Classical spins with compass, off-diagonal and single-ion terms on the square lattice, with J₁, K₁, Γ₂ and A

The infinite square lattice consists of the integer points (x, y), with metric R² = x² + y². Each site has a classical unit vector S in three dimensions, and each pair of class 1 has the energy J₁ S·S′ + K₁(n·S)(n·S′) and each pair of class 2 has the energy −Γ₂ n_αn_β(S_αS′_β + S_βS′_α). For the separation (x, y) from S to S′, n is the shortest integer vector along (x, y, 0), and α, β are the axes on which n is not zero. Each site adds A S_z².

class | R² | example | pairs per site
1 | 1 | (0,0) to (1,0) | 2
2 | 2 | (0,0) to (1,1) | 2

Bound the ground-state energy per site, E₀, for (J₁, K₁, Γ₂, A) = (5, −1, 1, −2), (6, −1, −3, 1), (−5, 4, −2, −2) and (−1, 3, 3, −1).

Decimal bounds are rounded outwards (lower ones down, upper ones up). Gaps come from the printed bounds.

The Luttinger–Tisza method relaxes |S| = 1 on every site to ⟨|S|²⟩ = 1 on average. The energy is then a quadratic form in Fourier modes, so E₀ ≥ min λ(k), where λ is the lowest eigenvalue of Λ = ½ Σ M e^(ik·r), summed over the separations r, with M the matrix of a bond S·MS′ (and twice the single-ion matrix at r = 0). Here k·r = ux + vy. The nonzero upper entries are
Λ(x,x) = J₁(cos u + cos v) + K₁ cos u
Λ(x,y) = 2Γ₂ sin u sin v
Λ(y,y) = J₁(cos u + cos v) + K₁ cos v
Λ(z,z) = J₁(cos u + cos v) + A

Symmetric points of the zone, with some exact eigenvalues, are:
k₁ = (0°, 0°): 2J₁ + K₁ (×2), 2J₁ + A
k₂ = (180°, 0°): −K₁, K₁, A
k₃ = (180°, 180°): −2J₁ − K₁ (×2), A − 2J₁

For (5, −1, 1, −2), the largest singular value of M is 5 in class 1 and 1 in class 2, and the single-ion term is at least −2, so term by term E₀ ≥ −2·5 − 2·1 − 2 = −14.
In floating point, λ = 8, −2, −12 at the symmetric points. The least found is −12, at k₃. A grid of N steps along each reciprocal period misses at most B(2π/N)²/8, where B sums bounds on Λ's second derivatives in those phases. With B = 14, the grids N = 8, 64, 8192 (refined only where needed, in interval arithmetic) each have the least λ = −12, and so prove E₀ ≥ −13.1, −12.017, −12.0001.
Collinear spins with periods (1,1), (1,−1), pointing along [0,0,1] at (0,0); [0,0,−1] at (1,0), have energies per site, coupling by coupling, of (−10, 0, 0, −2) and E = −12. So −12.0001 ≤ E₀ ≤ −12. Relative to the size of the upper bound, the gaps were 17% (terms) and 0.00083% (Luttinger–Tisza, all from the grid and rounding).

For (6, −1, −3, 1), the largest singular value of M is 6 in class 1 and 3 in class 2, and the single-ion term is at least 0, so term by term E₀ ≥ −2·6 − 2·3 = −18.
Here λ = 11, −1, −11 at the symmetric points. The least found is −11.0417, at k = (156.4°, 156.4°). With B = 24, the grids N = 8, 64, 8192 have the least λ = −11, −11.0414, −11.04167, and so prove E₀ ≥ −12.9, −11.071, −11.0417. The eigenvector there is linearly polarized.
Coplanar spins, optimized in the 18-site cell with periods (1,1), (9,−9) (directions not listed), have energies (−11.95864, 0.05200, −0.03906, 0.94463) and E ≤ −11.0010. So −11.0417 ≤ E₀ ≤ −11.0010. The gaps were 64% (terms) and 0.37% (Luttinger–Tisza).

For (−5, 4, −2, −2), the largest singular value of M is 5 in class 1 and 2 in class 2, and the single-ion term is at least −2, so term by term E₀ ≥ −2·5 − 2·2 − 2 = −16.
Here λ = −12, −4, 6 at the symmetric points. The least found is −12, at k₁. With B = 18, the grids N = 8, 64, 8192 each have the least λ = −12, and so prove E₀ ≥ −13.4, −12.022, −12.0001.
Parallel spins along (0,0,1) have energies (−10, 0, 0, −2) and E = −12. So −12.0001 ≤ E₀ ≤ −12. The gaps were 33% (terms) and 0.00083% (Luttinger–Tisza, all from the grid and rounding).

For (−1, 3, 3, −1), the largest singular value of M is 2 in class 1 and 3 in class 2, and the single-ion term is at least −1, so term by term E₀ ≥ −2·2 − 2·3 − 1 = −11.
Here λ = −3, −3, −1 at the symmetric points. The least found is −6.0417, at k = (94.8°, 94.8°). With B = 16, the grids N = 8, 64, 8192 have the least λ = −6, −6.0404, −6.04167, and so prove E₀ ≥ −7.3, −6.060, −6.0417. The eigenvector there is linearly polarized.
Collinear spins with periods (1,1), (2,−2), pointing along [−1,−1,0] at (0,0), (0,1); [1,1,0] at (1,0), (2,0), have energies (0, 0, −6, 0) and E = −6. So −6.0417 ≤ E₀ ≤ −6. The gaps were 83% (terms) and 0.70% (Luttinger–Tisza).